Classical spins with compass terms on the square bilayer, with J₁, J₁′, K₁′ and J₂

The infinite square bilayer consists of the integer points (x, y, z) with z = 0 or 1, with metric R² = x² + y² + z². Each site has a classical unit vector S in three dimensions, and each pair of class 1 has the energy J₁ S·S′, each pair of class 1′ has the energy J₁′ S·S′ + K₁′(n·S)(n·S′) and each pair of class 2 has the energy J₂ S·S′. For the separation (x, y, z) from S to S′, n is the shortest integer vector along it.

class | R² | example | pairs per site
1 | 1 | (0,0,0) to (1,0,0), Δz = 0 | 2
1′ | 1 | (0,0,0) to (0,0,1), Δz = ±1 | 1/2
2 | 2 | (0,0,0) to (1,0,1), Δz = ±1 | 2

Bound the ground-state energy per site, E₀, for (J₁, J₁′, K₁′, J₂) = (2, −1, −2, −1), (−2, 2, 3, −1), (1, −1, −1, −1) and (−3, −3, 3, 1).

Lower bounds given as decimals are rounded down. Gaps come from the printed bounds.

The Luttinger–Tisza method relaxes |S| = 1 on every site to ⟨|S|²⟩ = 1 on average. The energy is then a quadratic form in Fourier modes, so E₀ ≥ min λ(k), where λ is the lowest eigenvalue of Λ = ½ Σ M e^(ik·r), summed over the separations r from one sublattice to another, with M the matrix of a bond S·MS′. Here k·r = ux + vy, and the sublattices are those of (0,0,0) and (0,0,1). The nonzero upper entries are
Λ(1x,1x) = Λ(1y,1y) = Λ(1z,1z) = Λ(2x,2x) = Λ(2y,2y) = Λ(2z,2z) = J₁(cos u + cos v)
Λ(1x,2x) = Λ(1y,2y) = (1/2)J₁′ + J₂(cos u + cos v)
Λ(1z,2z) = (1/2)J₁′ + (1/2)K₁′ + J₂(cos u + cos v)

Symmetric points of the zone, with some exact eigenvalues, are:
k₁ = (0°, 0°): (4J₁ − J₁′ − K₁′ − 4J₂)/2, (4J₁ − J₁′ − 4J₂)/2 (×2), (4J₁ + J₁′ + 4J₂)/2 (×2), (4J₁ + J₁′ + K₁′ + 4J₂)/2
k₂ = (180°, 0°): (−J₁′ − K₁′)/2, −J₁′/2 (×2), J₁′/2 (×2), (J₁′ + K₁′)/2
k₃ = (180°, 180°): (J₁′ − 4J₁ − 4J₂)/2 (×2), (J₁′ + K₁′ − 4J₁ − 4J₂)/2, (4J₂ − 4J₁ − J₁′ − K₁′)/2, (4J₂ − 4J₁ − J₁′)/2 (×2)

For (2, −1, −2, −1), the largest singular value of M is 2 in class 1, 3 in class 1′ and 1 in class 2, so term by term E₀ ≥ −2·2 − (1/2)·3 − 2·1 = −15/2.
In floating point, λ = 1/2, −3/2, −11/2 at the symmetric points. The least found is −11/2, at k₃. A grid of N steps along each reciprocal period misses at most B(2π/N)²/8, where B sums bounds on Λ's second derivatives in those phases. With B = 6, the grids N = 8, 64, 8192 (refined only where needed, in interval arithmetic) each have the least λ = −11/2, and so prove E₀ ≥ −5.97, −5.5073, −5.5001.
Collinear spins with periods (1,1,0), (1,−1,0), pointing along [0,−1,0] at (0,0,0), (1,0,1); [0,1,0] at (1,0,0), (0,0,1), have energies per site, coupling by coupling, of (−4, 1/2, 0, −2) and E = −11/2. So −5.5001 ≤ E₀ ≤ −11/2. Relative to the size of the upper bound, the gaps were 36% (terms) and 0.0018% (Luttinger–Tisza, all from the grid and rounding).

For (−2, 2, 3, −1), the largest singular value of M is 2 in class 1, 5 in class 1′ and 1 in class 2, so term by term E₀ ≥ −2·2 − (1/2)·5 − 2·1 = −17/2.
Here λ = −5, −5/2, −1/2 at the symmetric points. The least found is −5, at k₁. With B = 6, the grids N = 8, 64, 8192 each have the least λ = −5, and so prove E₀ ≥ −5.47, −5.0073, −5.0001.
Parallel spins along (−1,0,0) have energies (−4, 1, 0, −2) and E = −5. So −5.0001 ≤ E₀ ≤ −5. The gaps were 70% (terms) and 0.0020% (Luttinger–Tisza, all from the grid and rounding).

For (1, −1, −1, −1), the largest singular value of M is 1 in class 1, 2 in class 1′ and 1 in class 2, so term by term E₀ ≥ −2·1 − (1/2)·2 − 2·1 = −5.
Here λ = −1, −1, −7/2 at the symmetric points. The least found is −7/2, at k₃. With B = 4, the grids N = 8, 64, 8192 each have the least λ = −7/2, and so prove E₀ ≥ −3.81, −3.5049, −3.5001.
Collinear spins with periods (1,1,0), (1,−1,0), pointing along [0,−1,0] at (0,0,0), (1,0,1); [0,1,0] at (1,0,0), (0,0,1), have energies (−2, 1/2, 0, −2) and E = −7/2. So −3.5001 ≤ E₀ ≤ −7/2. The gaps were 43% (terms) and 0.0029% (Luttinger–Tisza, all from the grid and rounding).

For (−3, −3, 3, 1), the largest singular value of M is 3 in class 1, 3 in class 1′ and 1 in class 2, so term by term E₀ ≥ −2·3 − (1/2)·3 − 2·1 = −19/2.
Here λ = −8, −3/2, 5/2 at the symmetric points. The least found is −8, at k₁. With B = 8, the grids N = 8, 64, 8192 each have the least λ = −8, and so prove E₀ ≥ −8.62, −8.0097, −8.0001.
Collinear spins with periods (1,0,0), (0,1,0), pointing along [0,0,1] at (0,0,0); [0,0,−1] at (0,0,1), have energies (−6, 3/2, −3/2, −2) and E = −8. So −8.0001 ≤ E₀ ≤ −8. The gaps were 19% (terms) and 0.0013% (Luttinger–Tisza, all from the grid and rounding).